Testing the harmonic approximation for a well with an algebraic tail in three dimensions

(a) A particle in three dimensions has H = −∇² + V with V = −12/(1 + r²) − 1/(1 + r²)² (ħ²/2m = 1). E₀ is its lowest energy. Let C be the estimate of E₀ from the harmonic approximation at the minimum of V. Prove or refute the claim E₀ ≥ C.
(b) As in (a), with V = −12/(1 + r²) − 2/(1 + r²)².
(c) As in (a), with V = −12/(1 + r²) − 10/(1 + r²)².

Bounds are rounded outwards (lower ones down, upper ones up), and in the proof C is rounded towards E₀. Gaps and percentages come from the rounded numbers as printed.

(a) The ground state has no node, so work among radial states. Here ∇²ψ = ψ″ + 2ψ′/r, with weight r². Put y = 1/(1 + r²) ∈ (0, 1], so that y′ = −2ry², r² = 1/y − 1 and V = −12y − y².

V is least at r = 0, where V ≈ −13 + 14r², a 3-dimensional oscillator. So C = −13 + 3√14 > −1.776.

The state ψ = y^a has ⟨yⁿ⁺¹⟩/⟨yⁿ⟩ = (4a + 2n − 3)/(2(2a + n)), and kinetic energy 3a(4a − 3)/(2(2a + 1)). So ⟨H⟩ = 3a(4a − 3)/(2(2a + 1)) − 3(4a − 3)/a − (4a − 1)(4a − 3)/(8a(2a + 1)), which has a minimum near a = 1.91, and a = 2 gives E₀ ≤ 3 − 15/2 − 7/16 = −79/16 < −4.937. That is less than C, so the claim is false.

A valid lower bound. For real W(r), integrating ‖ψ′ + Wψ‖² by parts gives H = A†A + U, with A = d/dr + W and U = V + div W − W², where div W = W′ + 2W/r. As A†A ≥ 0, E₀ ≥ inf U, and a number lies under U if the difference can be written with no negative term. With W = r(ay + by² + ky³), U = (−a² + a − 12)y + (a² − 2ab + 2a − b − 1)y² + (2ab − 2ak − b² + 4b − 3k)y³ + (2ak + b² − 2bk + 6k)y⁴ + (2bk − k²)y⁵ + k²y⁶, and inf U is largest near a = 5.72, b = −5.53 and k = 2.54. For W = r(57y/10 − 27y²/5 + 12y³/5),
  div W = 57y/10 + 84y²/5 − 144y³/5 + 72y⁴/5 and W² = 3249y/100 − 1881y²/20 + 2952y³/25 − 2061y⁴/25 + 792y⁵/25 − 144y⁶/25
  U = −3879y/100 + 2197y²/20 − 3672y³/25 + 2421y⁴/25 − 792y⁵/25 + 144y⁶/25
  U + 517/100 = (y − 5/12)²[(y − 5/6)²[(144/25)(y − 3/2)² + 492/25] + 8(y − 137/150)² + 1848/194375] + (3721/15550)(y − 613/1098)² ≥ 0
so E₀ ≥ −517/100 = −5.17.

So −5.170 ≤ E₀ ≤ −4.937, a gap of 4.6% of the binding energy. Numerically (uncertified) E₀ ≈ −5.0770. On the same scale the lower bound misses it by 1.8%, and the upper by 2.8%. C ≈ −1.7750 lies above the numerical E₀ by 65% of that scale.

(b) Put y = 1/(1 + r²) ∈ (0, 1], so that y′ = −2ry², r² = 1/y − 1 and V = −12y − 2y².

V is least at r = 0, where V ≈ −14 + 16r², a 3-dimensional oscillator. So C = −14 + 3·4 = −2.

The state ψ = y^a has ⟨yⁿ⁺¹⟩/⟨yⁿ⟩ = (4a + 2n − 3)/(2(2a + n)), and kinetic energy 3a(4a − 3)/(2(2a + 1)). So ⟨H⟩ = 3a(4a − 3)/(2(2a + 1)) − 3(4a − 3)/a − (4a − 1)(4a − 3)/(4a(2a + 1)), which has a minimum near a = 1.99, and a = 2 gives E₀ ≤ 3 − 15/2 − 7/8 = −43/8 = −5.375. That is less than C, so the claim is false.

A valid lower bound. With W = r(ay + by² + ky³), U = (−a² + a − 12)y + (a² − 2ab + 2a − b − 2)y² + (2ab − 2ak − b² + 4b − 3k)y³ + (2ak + b² − 2bk + 6k)y⁴ + (2bk − k²)y⁵ + k²y⁶, and inf U is largest near a = 5.93, b = −5.52 and k = 2.50. For W = r(47y/8 − 87y²/16 + 5y³/2),
  div W = 47y/8 + 275y²/16 − 117y³/4 + 15y⁴ and W² = 2209y/64 − 3149y²/32 + 31445y³/256 − 22049y⁴/256 + 535y⁵/16 − 25y⁶/4
  U = −2601y/64 + 3635y²/32 − 38933y³/256 + 25889y⁴/256 − 535y⁵/16 + 25y⁶/4
  U + 4463/800 = (y − 4/5)²[(y − 1/2)²[(25/4)(y − 11/8)² + 209/16] + 16(y − 25/64)² + 149/5120] + (153/2560)(y − 8/15)² ≥ 0
so E₀ ≥ −4463/800 > −5.579.

So −5.579 ≤ E₀ ≤ −5.375, a gap of 3.7% of the binding energy. Numerically (uncertified) E₀ ≈ −5.4936. On the same scale the lower bound misses it by 1.6%, and the upper by 2.2%. C = −2 lies above the numerical E₀ by 64% of that scale.

(c) Put y = 1/(1 + r²) ∈ (0, 1], so that y′ = −2ry², r² = 1/y − 1 and V = −12y − 10y².

V is least at r = 0, where V ≈ −22 + 32r², a 3-dimensional oscillator. So C = −22 + 3√32 = 12√2 − 22 > −5.030.

The state ψ = y^a has ⟨yⁿ⁺¹⟩/⟨yⁿ⟩ = (4a + 2n − 3)/(2(2a + n)), and kinetic energy 3a(4a − 3)/(2(2a + 1)). So ⟨H⟩ = 3a(4a − 3)/(2(2a + 1)) − 3(4a − 3)/a − 5(4a − 1)(4a − 3)/(4a(2a + 1)), which has a minimum near a = 2.56, and a = 5/2 gives E₀ ≤ 35/8 − 42/5 − 21/4 = −371/40 = −9.275. That is less than C, so the claim is false.

A valid lower bound. With W = r(ay + by² + ky³), U = (−a² + a − 12)y + (a² − 2ab + 2a − b − 10)y² + (2ab − 2ak − b² + 4b − 3k)y³ + (2ak + b² − 2bk + 6k)y⁴ + (2bk − k²)y⁵ + k²y⁶, and inf U is largest near a = 7.55, b = −5.71 and k = 2.42. For W = r(61y/8 − 47y²/8 + 5y³/2),
  div W = 61y/8 + 169y²/8 − 31y³ + 15y⁴ and W² = 3721y/64 − 9455y²/64 + 10383y³/64 − 6529y⁴/64 + 285y⁵/8 − 25y⁶/4
  U = −4001y/64 + 10167y²/64 − 12367y³/64 + 7489y⁴/64 − 285y⁵/8 + 25y⁶/4
  U + 1881/200 = (y − 1/2)²[(25/4)(y² − 47y/20 + 13/10)² + (565/16)(y − 493/565)² + 15239/646360] + (2025/36608)(y − 184/225)² ≥ 0
so E₀ ≥ −1881/200 = −9.405.

So −9.405 ≤ E₀ ≤ −9.275, a gap of 1.4% of the binding energy. Numerically (uncertified) E₀ ≈ −9.3495. On the same scale the lower bound misses it by 0.59%, and the upper by 0.80%. C ≈ −5.0294 lies above the numerical E₀ by 46% of that scale.